Quantum free energy of a quartic–sextic well at T = 1/3

With ħ and Boltzmann's constant 1, H = p²/2 + V on the whole line, and V = x⁶ + x⁴. Bound F = −T ln Z, where Z = tr e^(−H/T).

Bounds are rounded outwards (lower ones down, upper ones up), and the gaps between them come from the printed numbers, unless stated otherwise.

Take a Gaussian state centred at 0 with variances 1/5 in x and 5/4 in p. By Wick, ⟨x⁶⟩ = 3/25 and ⟨x⁴⟩ = 3/25, so ⟨H⟩ = 5/8 + 3/25 + 3/25 = 173/200. The variances' product is (n + ½)² = 1/4, and that Bose occupation n gives the entropy S = (n + 1)ln(n + 1) − n ln n = 0. Any state has ⟨H⟩ − TS ≥ F (Gibbs–Bogoliubov), so F ≤ 0.8650.

Oscillator states |n⟩ of frequency 5/2 have ⟨H⟩ = (4/25)n³ + (12/25)n² + (181/100)n + 173/200, whose lowest values are 0.865, 3.315, 7.685, 14.935, 26.025. By Peierls's inequality their Boltzmann factors sum to at most Z, so all those with n ≤ 39 together give F ≤ 0.8648.

From below, V = x² − 5/27 + P with P = (x² + 5/3)(x² − 1/3)² ≥ 0. Dropping P lowers every level, and leaves a harmonic well with floor −5/27 and ω² = 2. The floor plus T ln(2 sinh(ω/2T)), about −0.18519 + 0.70228, gives F ≥ 0.5170.

Golden–Thompson, tr e^(A+B) ≤ tr e^A e^B, puts F above its classical value: Z ≤ √(T/2π) ∫e^(−V/T). The first factor is 0.23033, and interval arithmetic puts the integral at most 1.254, so F ≥ 0.4139. Keeping ω²x²/2 with the kinetic energy, for ω = 7/4, Mehler's kernel gives Z ≤ √(ω/(2π sinh(ω/T))) ∫exp((κx² − V)/T) with κ = ω²/2 − Tω tanh(ω/2T) ≈ 0.9540. The first factor is 0.05407, and with κ unrounded the integral is at most 2.23504, so F ≥ 0.7044.

Jensen's inequality for paths about their centroid (Feynman–Hibbs) smears V with variance 1/(12T) = 1/4 into x⁶ + (19/4)x⁴ + (69/16)x² + 27/64. The same formula then bounds Z from below, with an integral of at least 0.13204, so F ≤ 1.1643. Binding paths to their centroid with frequency ω = 5/2 (Feynman–Kleinert) cuts the variance to v = (T/ω²)(u coth u − 1) ≈ 0.146888, where u = ω/2T, and adds T ln(sinh u/u) − ω²v/2 ≈ 0.11916. The potential is then about x⁶ + 3.203x⁴ + 1.852x² + 0.2314. Unrounded, it gives an integral of at least 0.32761, so F ≤ 0.8614.

Another split, picked for its gap in a larger basis, is V = 5x² − 3 + P with P = (x² + 3)(x² − 1)². Now keep P, and let Π project on the harmonic well's lowest states. The levels of ΠHΠ bound F from above. Replacing P by the smaller PΠ(ΠPΠ)⁻¹ΠP (Bazley–Fox) bounds it from below, and changes only finitely many harmonic levels, so the rest sum exactly. Gaps are relative to the estimated mean energy above V's minimum, Δ ≈ 0.831.
states | F ≥ | F ≤ | gap/Δ | time
2 | 0.808 | 0.925 | 14% | <0.01 s
4 | 0.817 | 0.848 | 3.7% | <0.01 s
6 | 0.8276 | 0.8299 | 0.28% | <0.01 s
8 | 0.8278 | 0.8294 | 0.19% | <0.01 s
12 | 0.828117 | 0.828166 | 0.0059% | <0.01 s
16 | 0.8281237 | 0.8281297 | 0.00072% | <0.01 s
24 | 0.8281266 | 0.8281268 | 2.4×10⁻⁵% | <0.01 s
With 12 states the first levels lie in [0.8285, 0.8286], [3.0619, 3.0622], [6.239, 6.244], [10.078, 10.085], [14.43, 14.55]. With the first split, 12 states would leave an unrounded gap of 0.76% of Δ.

These are the bounds on F over a range of temperatures, with each simple method's parameters chosen anew.
T | harmonic: F ≥ | classical: F ≥ | Mehler: F ≥ | 24 states | Gaussian: F ≤ | Peierls: F ≤ | Hibbs: F ≤ | Kleinert: F ≤
4/3 | 0.059 | 0.340 | 0.496 | [0.579, 0.580] | 0.669 | 0.650 | 0.603 | 0.593
2/3 | 0.448 | 0.497 | 0.710 | [0.805, 0.806] | 0.851 | 0.849 | 0.877 | 0.831
1/3 | 0.517 | 0.413 | 0.704 | [0.828, 0.829] | 0.865 | 0.865 | 1.165 | 0.862
1/6 | 0.521 | 0.290 | 0.666 | [0.828, 0.829] | 0.866 | 0.865 | 3.204 | 0.865
1/12 | 0.521 | 0.186 | 0.623 | [0.828, 0.829] | 0.866 | 0.865 | 18.400 | 0.865